How low can the lattice energy of rigid-ion MnGd₂O₄ be, over all crystal structures?

Ions are modelled as classical hard spheres with central point charges: Mn²⁺ of radius 0.85 Å, Gd³⁺ of radius 1 Å and O²⁻ of radius 1.4 Å. Two ions that don't overlap have the energy Z_i Z_j/r, with r in Å, so the unit is e²/(4πε₀ Å), about 14.4 eV. The radii only define a model, which needn't reproduce a real compound. Bound E₀, the infimum of the Ewald energy per formula unit over all periodic arrangements with the composition MnGd₂O₄, at any density and with any cell.

Bounds are rounded outwards (lower ones down, upper ones up), and the separate crystals' energies up. Gaps come from the printed bounds, as does the final percentage saved, which is rounded up.

Onsager spreads each charge over its ion's surface. By Newton's theorem no pair energy changes, and the total with the self-energies Z²/(2R) is a nonnegative field energy. So E₀ ≥ −(4/0.85 + 18/1 + 16/1.4)/2 ≈ −(4.7059 + 18 + 11.4286)/2 ≥ −17.07. Shells of like sign may overlap, since that only lowers their repulsion. So the cations' shells can grow by δ if the anions' shrink by δ. The best δ solves 4/(0.85 + δ)² + 18/(1 + δ)² = 16/(1.4 − δ)², and δ = 0.31 gives E₀ ≥ −(4/1.16 + 18/1.31 + 16/1.09)/2 ≈ −(3.4483 + 13.7405 + 14.6789)/2 ≥ −15.94.

The contact distances are Mn–Mn 1.7, Mn–Gd 1.85, Mn–O 2.25, Gd–Gd 2, Gd–O 2.4, O–O 2.8, and the radius ratios are 0.61 and 0.71. Each structure type (or its antitype) below has its free parameters tuned within a range and is shrunk until ions touch. Only the nearest shells are listed.
type | O around Mn | O around Gd | touching, to 0.5% | volume (Å³) | E, at most
spinel | 4 at 2.26, 12 at 4.11 | 6 at 2.40, 2 at 4.15 | Mn–O, Gd–O | 120 | −13.279
K₂NiF₄ (c/a = 2.8) | 6 at 2.25–2.26, 16 at 5.03 | 1 at 2.41, 4 at 2.78 | Mn–O, Gd–O | 128 | −12.286
The first is Fd-3m (origin choice 1) with a = 9.868, Mn at (0, 0, 0), Gd at (5/8, 5/8, 5/8), O at (0.382, 0.382, 0.382). Separate crystals, MnO (rock salt type, −3.1067) + Gd₂O₃ (corundum type, −10.4278), give −13.534, which is lower.
The spinel type lies 2.661 above the better smearing bound. No shells overlap in it, so all of that is field energy.

More generally, replace each pair energy by a smooth h_ij(r) that is no larger beyond contact. If the matrix of Fourier transforms ĥ_ij(k) is positive semidefinite, the sum of h over all pairs and self-pairs is a sum of squares over k, so E₀ ≥ −[h_MnMn(0) + 2h_GdGd(0) + 4h_OO(0)]/2. A semidefinite program takes h_ij as a Gaussian-smoothed pair energy plus a polynomial in r² times a Gaussian, and interval arithmetic verifies it. Its dual is the relaxed optimum, a set of neighbour shells (uncertified, and counted only above 0.02 neighbours) that no crystal need have. Gaps are relative to the best lattice energy found.
method | O touching Mn | O touching Gd | h_MnMn(0), h_GdGd(0), h_OO(0) | lower bound | gap | seconds (per Gaussian width)
ionic radii | – | – | 4.706, 9.000, 2.857 | −17.07 | 26% | –
shifted radii | – | – | 3.448, 6.870, 3.670 | −15.94 | 18% | –
degree 3 | 8.41 | 10.1 | 3.2403, 6.3755, 3.2403 | −14.477 | 7.0% | 0.96
degree 7 | 7 | 9.31 | 3.1176, 6.2050, 3.2406 | −14.245 | 5.3% | 1.9
degree 15 | 6.87 | 9.25 | 3.1041, 6.1851, 3.2434 | −14.224 | 5.1% | 4.4
degree 23 | 6.87 | 9.25 | 3.1037, 6.1848, 3.2432 | −14.224 | 5.1% | 8.6
So −14.224 ≤ E₀ ≤ −13.534.

nearest shells | relaxed optimum | spinel type
Mn around Mn | 3.06 at 4.39, 8.7 at 5.58 | 4 at 4.27, 12 at 6.98
Gd around Mn | 8.32 at 3.17, 5.58 at 4.57 | 12 at 4.09, 16 at 6.41
O around Mn | 6.87 at 2.25, 19.6 at 4.38 | 4 at 2.26, 12 at 4.11
Gd around Gd | 7.84 at 3.37, 8.02 at 4.75 | 6 at 3.49, 12 at 6.04
O around Gd | 9.25 at 2.40, 26.2 at 4.57 | 6 at 2.40, 2 at 4.15
O around O | 9.64 at 2.86, 16.6 at 4.34 | 3 at 3.29, 6 at 3.49
Without the hard cores between like charges, the gap grows by less than a hundredth of itself.

So forming MnGd₂O₄ from the separate crystals above can save at most 5.1% of their lattice energy.